Blume–Emery–Griffiths model on the stacked honeycomb lattice, with J₁, J₂, K₁, h and D

The infinite stacked honeycomb lattice consists of the integer points (x, y, z) with x − y not divisible by 3, with metric R² = x² + xy + y² + 2z². Each site has a spin S = 0 or ±1, and H = Σ J SᵢSⱼ + Σ K Sᵢ²Sⱼ² + Σ D Sᵢ² − Σ h Sᵢ, counting each pair once, with couplings labelled by symmetry class.

class | R² | example | pairs per site
1 | 1 | (1,0,0) to (0,1,0) | 3/2
2 | 2 | (1,0,0) to (1,0,1) | 1

Bound the ground-state energy per site, E₀, for (J₁, J₂, K₁, h, D) = (−10, 9, 6, 19, 10), (6, −3, −1, 1, 2) and (−4, −2, 1, 2, 3).

With spatial averages M = ⟨S⟩, Q = ⟨S²⟩, C = ⟨SᵢSⱼ⟩ and X = ⟨Sᵢ²Sⱼ²⟩, the energy per site is E = (3/2)J₁C₁ + J₂C₂ + (3/2)K₁X₁ − hM + DQ. An inequality that holds in every state of a small cluster can be averaged over all the cluster's symmetry images. That makes it a linear constraint on these moments in any configuration, periodic or not. Below, a, b, c, … are the values on a cluster's sites, in order, and brackets give the classes of their pairs. Each step adds a constraint that the last optimum violates, and minimizes E again. The steps were picked from a wider search, with the final certificate known.

For (−10, 9, 6, 19, 10), E = −19M + 10Q − 15C₁ + 9C₂ + 9X₁. Term by term, E ≥ −43 at the moments (M, Q, C₁, C₂, X₁) = (1, 0, 1, −1, 0).
On the site a (1,0,0), the integer N = a has ⟨N⟩ = M and ⟨N²⟩ = Q, so N(N−1) ≥ 0 gives L₁ = −M + Q ≥ 0. It was −1 at the last optimum; now linear programming gives E ≥ −33 at (1, 1, 1, −1, 0).
On (1,0,0), (1,0,1) [in class 2], (a+b)(a+b−1) ≥ 0 gives L₂ = −M + Q + C₂ ≥ 0. It was −1; now E ≥ −24 at (1, 1, 1, 0, 0).
On the sites of L₂, (a+b−1)(a+b−2) ≥ 0 gives L₃ = 1 − 3M + Q + C₂ ≥ 0. It was −1; now E ≥ −39/2 at (1/2, 1/2, 1, 0, 0).
On (1,0,0), (0,1,0) [in class 1], (b−a)(b−a−1) ≥ 0 gives L₄ = Q − C₁ ≥ 0. It was −1/2; now E ≥ −19 at (1/2, 1, 1, −1/2, 0).
On the sites of L₄, −ab + a²b² ≥ 0 in all 3² states, so L₅ = −C₁ + X₁ ≥ 0. It was −1; now E ≥ −10 at (1/2, 1, 1, −1/2, 1).
On the sites of L₂, −a − b + ab ≥ −1 in all 3² states, so L₆ = 1 − 2M + C₂ ≥ 0. It was −1/2; now E ≥ −15/2 at (1/2, 1/2, 1/2, 0, 1/2).
The certificate is E + 15/2 = (5/2)L₁ + (3/2)L₂ + 6L₄ + 9L₅ + (15/2)L₆, in which no term is negative. From above, a search of periodic cells suggests S = +1 where z ≡ 0 mod 2; otherwise S = 0 (4-site cell). Per cell SᵢSⱼ sums to 3 over 6 and 0 over 4 pairs, which matches the optimum, so E₀ = −15/2.
Relative to the ordering energy (a uniformly random configuration’s energy minus this one’s), 32/3 + 15/2 = 109/6, the gap went 195%, 140%, 91%, 66%, 63%, 14%, 0, and dropping one constraint reopens it to 8.3% (L₂), 17% (L₄), 41% (L₅) or 14% (L₆). Dropping just L₁ costs nothing. For general couplings the multipliers are (3J₁ − 4J₂ + 3K₁ + 2h + 2D)/4 on L₁, (3J₁ + 4J₂ + 3K₁ − 2h + 2D)/4 on L₂, (−3J₁ − 3K₁)/2 on L₄, 3K₁/2 on L₅ and (2h − 3J₁ − 3K₁ − 2D)/4 on L₆. Varying h alone, the proof holds for 14 ≤ h ≤ 22. Below 14 the structure is beaten by S = −1 where z ≡ 0 mod 2; otherwise S = +1 (4-site cell), with moments (0, 1, 1, −1, 1). Above 22 it is beaten by S = +1 everywhere, with moments (1, 1, 1, 1, 1).

For (6, −3, −1, 1, 2), E = −M + 2Q + 9C₁ − 3C₂ − (3/2)X₁. With L₁ to L₆, E ≥ −27/2 at (0, 0, −1, 1, 1).
On the sites of L₄, (a+b)(a+b−1) ≥ 0 gives L₇ = −M + Q + C₁ ≥ 0. It was −1; now E ≥ −25/2 at (−1, 0, −1, 1, 1).
On the sites of L₂, (a−b)(a−b−1) ≥ 0 gives L₈ = Q − C₂ ≥ 0. It was −1; now E ≥ −23/2 at (0, 1, −1, 1, 1).
The certificate is E + 23/2 = L₇ + L₈ + 8(1 + C₁) + 2(1 − C₂) + (3/2)(1 − X₁). Take S = −1 where x − y ≡ 2 mod 3; otherwise S = +1 (2-site cell). Per cell SᵢSⱼ sums to −3 over 3 and 2 over 2 pairs, which matches the optimum, so E₀ = −23/2.
Relative to the ordering energy, 2/3 + 23/2 = 73/6, the gap went 16%, 8.2%, 0, and dropping one constraint reopens it to 8.2% (L₇) or 8.2% (L₈). For general couplings the multipliers are h on L₇, D − h on L₈, (3J₁ − 2h)/2 on (1 + C₁), h − J₂ − D on (1 − C₂) and −3K₁/2 on (1 − X₁). Varying h alone, the proof holds for 0 ≤ h ≤ 2.

For (−4, −2, 1, 2, 3), E = −2M + 3Q − 6C₁ − 2C₂ + (3/2)X₁. With L₁ to L₈, E ≥ −11/2 at (1, 1, 1, 1, 1).
The certificate is E + 11/2 = 2L₁ + L₄ + (3/2)L₅ + (7/2)(1 − C₁) + 2(1 − C₂). Take S = +1 everywhere. Per cell SᵢSⱼ sums to 3 over 3 and 2 over 2 pairs, which matches the optimum, so E₀ = −11/2.
Relative to the ordering energy, 8/3 + 11/2 = 49/6, dropping one constraint reopens the gap to 18% (L₅). Dropping just L₁ or L₄ costs nothing. As X₁ = 1 + L₅ − (1 − C₁), and X₁ ≤ 1 always, any configuration within ε of E₀ has 1 − (2/7)ε ≤ X₁ ≤ 1.

The searches whose results were kept took 0.2 s.